Building the Kantorovich potential of four electrons on 8 sites of a square lattice

A finite lattice model has four electrons, at most one per site. The sites are A (0,0), B (2,0), C (0,1), D (1,1), E (2,1), F (3,1), G (0,2), H (1,2):

  A   B
  C D E F
  G H

The gate-screened pair energy 200(1/r − 1/√(r² + 16)) is rounded to w = 151, 94, 55, 46, 30, 27, 24 at squared distances r² = 1, 2, 4, 5, 8, 9, 10. The mean occupations are ρ = A 0.4, B 0.4, C 0.5, D 0.8, E 0.6, F 0.3, G 0.4, H 0.6. A plan is a mixture of configurations (lists of occupied sites) with these means, and V is the least mean repulsion of any plan. No quantum state with these occupations has less.

The pair energies are
   B   C   D   E   F   G   H
A 55 151  94  46  24  55  46
B     46  94 151  94  30  46
C        151  55  27 151  94
D            151  55  94 151
E                151  46  94
F                     24  46
G                        151

Given any potential u on the sites, call a configuration's repulsion minus its sum of u its net energy. If c is the lowest of the 70 net energies, averaging gives V ≥ c + Σ u_i ρ_i. Start from the Fermi–Amaldi potential, 3/4 of Σ_{j≠i} w_ij ρ_j, rounded: u = A 193, B 209, C 268, D 290, E 260, F 174, G 233, H 251. The lowest is BCFH, with c = 353 − 209 − 268 − 174 − 251 = −549, so V ≥ −549 + 978.8 = 429.8.

If every lowest configuration has at most k electrons in a set S, but ρ(S) > k, raising u on S by δ gains δ(ρ(S) − k), until a fuller configuration ties. Each step scans many sets for an S with a large gain. It lists the configurations that are lowest, then one that ties with them soonest and its present net energy. A site written twice counts double, and is raised by 2δ.
1. S = DEH has ρ = 2 but gets 1 from BCFH. BCEH has 2 there, at 486 − 209 − 268 − 260 − 251 = −502, so δ = 47. Now u = (193, 209, 268, 337, 307, 174, 233, 298), c = −596, V ≥ 476.8.
2. S = CD has ρ = 1.3 but gets 1 from BCEH, BCFH. CDFH has 2 there, at 524 − 268 − 337 − 174 − 298 = −553, so δ = 43. Now u = (193, 209, 311, 380, 307, 174, 233, 298), c = −639, V ≥ 489.7.
3. S = DE has ρ = 1.4 but gets at most 1 from BCEH, BCFH, CDFH. ADEG has 2 there, at 486 − 193 − 380 − 307 − 233 = −627, so δ = 12. Now u = (193, 209, 311, 392, 319, 174, 233, 298), c = −651, V ≥ 494.5.
4. S = BD has ρ = 1.2 but gets 1 from ADEG, BCEH, CDFH. BCDH has 2 there, at 582 − 209 − 311 − 392 − 298 = −628, so δ = 23. Now u = (193, 232, 311, 415, 319, 174, 233, 298), c = −674, V ≥ 499.1.
5. S = BDEFGH has ρ = 3.1 but gets 3 from ADEG, BCDH, BCEH, CDFH. BDFG has 4 there, at 391 − 232 − 415 − 174 − 233 = −663, so δ = 11. Now u = (193, 243, 311, 426, 330, 185, 244, 309), c = −707, V ≥ 500.2.
6. S = ABDEFH has ρ = 3.1 but gets 3 from ADEG, BCDH, BCEH, BDFG, CDFH. ADFH has 4 there, at 416 − 193 − 426 − 185 − 309 = −697, so δ = 10. Now u = (203, 253, 311, 436, 340, 195, 244, 319), c = −737, V ≥ 501.2.
7. S = BDDEEFH has ρ = 4.1 but gets 4 from ADEG, ADFH, BCDH, BCEH, BDFG, CDFH. BDFH has 5 there, at 486 − 253 − 436 − 195 − 319 = −717, so δ = 20. Now u = (203, 273, 311, 476, 380, 215, 244, 339), c = −817, V ≥ 503.2.

The lowest configurations can now be mixed into ρ, and such a plan attains the bound:
probability | configuration | repulsion | sum of u
0.4 | ADEG | 94 + 46 + 55 + 151 + 94 + 46 = 486 | 1303
0.2 | BCEH | 46 + 151 + 46 + 55 + 94 + 94 = 486 | 1303
0.2 | CDFH | 151 + 27 + 94 + 55 + 151 + 46 = 524 | 1341
0.1 | BCDH | 46 + 94 + 46 + 151 + 94 + 151 = 582 | 1399
0.1 | BDFH | 94 + 94 + 46 + 55 + 151 + 46 = 486 | 1303
Hence V = 0.4·486 + 0.2·486 + 0.2·524 + 0.1·582 + 0.1·486 = 503.2, which is 149.33 below the mean field, Σ_{i<j} w_ij ρ_i ρ_j = 652.53. Relative to that 149.33, the gap was 49% initially, 9.0% after step 2, 2.7% after step 4 and 1.3% after step 6.